One electron on the bare nuclei of C₂H₆P₂ (SMILES P/C=C/P)

The 10 nuclei of C₂H₆P₂ are fixed by this idealized Z-matrix, in bohr and degrees:
P1
C2 P1 3.5
C3 C2 2.55 P1 119
P4 C3 3.5 C2 119 P1 180
H5 P1 2.65 C2 98 C3 150
H6 P1 2.7 C2 99 C3 55
H7 C2 2.05 P1 119 H5 −30
H8 C3 2.05 C2 121 P1 0
H9 P4 2.65 C3 98 C2 −150
H10 P4 2.7 C3 99 C2 −55
One nonrelativistic electron in ℝ³ has H = −½Δ − Σ Zᵢ/rᵢ in atomic units. We enclose the deepest levels of this ion, C₂H₆P₂⁴⁷⁺.

Bounds are rounded outwards (lower ones down, upper ones up). Percentages come from the printed numbers.

Near a nucleus Z, the other 9 attract by Φ + U₁ + U₂ + …, where the multipole Uₗ has the angular mean square (Mₗrˡ)²/(2l+1), so M₁ is the field. Its 1s level should be near e = −Z²/2 − Φ. Distances are shown rounded, but all sums use them unrounded.
P1: Φ = 6/3.5 + 6/5.24 + 15/8.53 + 1/2.65 + 1/2.7 + 1/4.84 + 1/5.46 + 1/9.80 + 1/8.96 ≈ 5.970, so e ≈ −118.470. The fields, 0.49 from C2, 0.22 from C3, 0.21 from P4, 0.14 from H5 and 5 more, combine to M₁ = 0.953; M₂ = 0.162 and M₃ = 0.063.
P4: Φ = 15/8.53 + 6/5.24 + 6/3.5 + 1/9.80 + 1/8.96 + 1/5.49 + 1/4.86 + 1/2.65 + 1/2.7 ≈ 5.967, so e ≈ −118.467. The fields, 0.49 from C3, 0.22 from C2, 0.21 from P1, 0.14 from H9 and 5 more, combine to M₁ = 0.953; M₂ = 0.161 and M₃ = 0.063.

Cutting space into disjoint balls and their exterior, with Neumann conditions, lowers every level. For a nucleus alone in a ball of radius d, the slopes of hydrogen's regular s and p solutions at Zd give floors, in units of Z²: P (d = 1) has its first two levels above −0.501×225 and −0.126×225; C (d = 0.7) has no level under −0.522×36; H (d = 0.6) has no level under −2.557. In P1's ball the others attract by at most Σ Z/(distance − 1) ≈ 6/2.5 + 6/4.24 + 15/7.53 + 1/1.65 + 1/1.7 + 1/3.84 + 1/4.46 + 1/8.80 + 1/7.96, which rounds up to 7.8. The exterior's potential is harmonic, so it is lowest on some ball's surface. For each ball, here are that attraction, the floors under its first two levels, and the floor under the potential on its surface.
ball | others | first | second | surface
P1, P4 | 7.8 | −120.6 | −36.2 | −22.8
C2, C3 | 13.9 | −32.7 | – | −22.5
H7 (the worst H) | 13.5 | −16.1 | – | −15.2
So at most 2 levels lie under ρ = −36.2, set by P1's second level, and the ground energy is at least −120.6, against −1152 for the united atom. The balls tried give no ρ a full hartree above the 1s levels of C, so those aren't enclosed.

With that count, Temple's lower bound lies about σ²/(−36.2 − e) under the energy of a trial function with variance σ². A plain 1s has σ² ≈ M₁²/Z² + 9M₂²/2Z⁴ + 45M₃²/Z⁶. The factor 1 + Σ Uₗ(1/(lZ²) + r/((l+1)Z)), over l ≤ L, cancels those multipoles and gains about 9M₁²/4Z⁴ + 15M₂²/2Z⁶ + 525M₃²/8Z⁸.
P1: σ² ≈ 0.953²/225 + 0.162²/11250 + 0.063²/253125 ≈ 0.0040, and with every remainder bounded it is at most 0.0041, costing 0.0041/82.3 = 5.0×10⁻⁵. Polarizing gains 4.0×10⁻⁵ + 1.7×10⁻⁸ + 1.0×10⁻¹⁰, and leaves σ² ≤ 2.6×10⁻⁶, 2.9×10⁻⁸, 1.2×10⁻⁸ for L = 1, 2, 3.
P4: σ² ≈ 0.953²/225 + 0.161²/11250 + 0.063²/253125 ≈ 0.0040, and with every remainder bounded it is at most 0.0041, costing 0.0041/82.3 = 5.0×10⁻⁵. Polarizing gains 4.0×10⁻⁵ + 1.7×10⁻⁸ + 1.0×10⁻¹⁰, and leaves σ² ≤ 2.6×10⁻⁶, 2.9×10⁻⁸, 1.2×10⁻⁸ for L = 1, 2, 3.

Lehmann's method treats the 2 functions together: if (H−λ)(H−ρ) is negative on the span of m of them, m levels lie between λ and ρ. Terms between sites are bounded by Cauchy–Schwarz. This and Ritz's upper bounds take 0.2 s of interval arithmetic. The table has each level's enclosure without polarization, its widths before rounding as L grows, and the best enclosure.
level | near | L=0 | widths at L=1, 2, 3 | best | width/Φ
1 | P1 | [−118.469566, −118.469515] | 3×10⁻⁸, 3×10⁻¹⁰, 1×10⁻¹⁰ | [−118.469556117, −118.469556116] | 2×10⁻⁸%
2 | P4 | [−118.467474, −118.467423] | 3×10⁻⁸, 3×10⁻¹⁰, 1×10⁻¹⁰ | [−118.467464019, −118.467464018] | 2×10⁻⁸%

Only the rounding of the Z-matrix makes Φ differ within {P1, P4}, which symmetry would make equivalent. To more digits P4's e is in [−118.4674237, −118.4674236], so level 2 lies between 4.03×10⁻⁵ and 4.05×10⁻⁵ below it. The balls' −120.6 was 1.8% too low.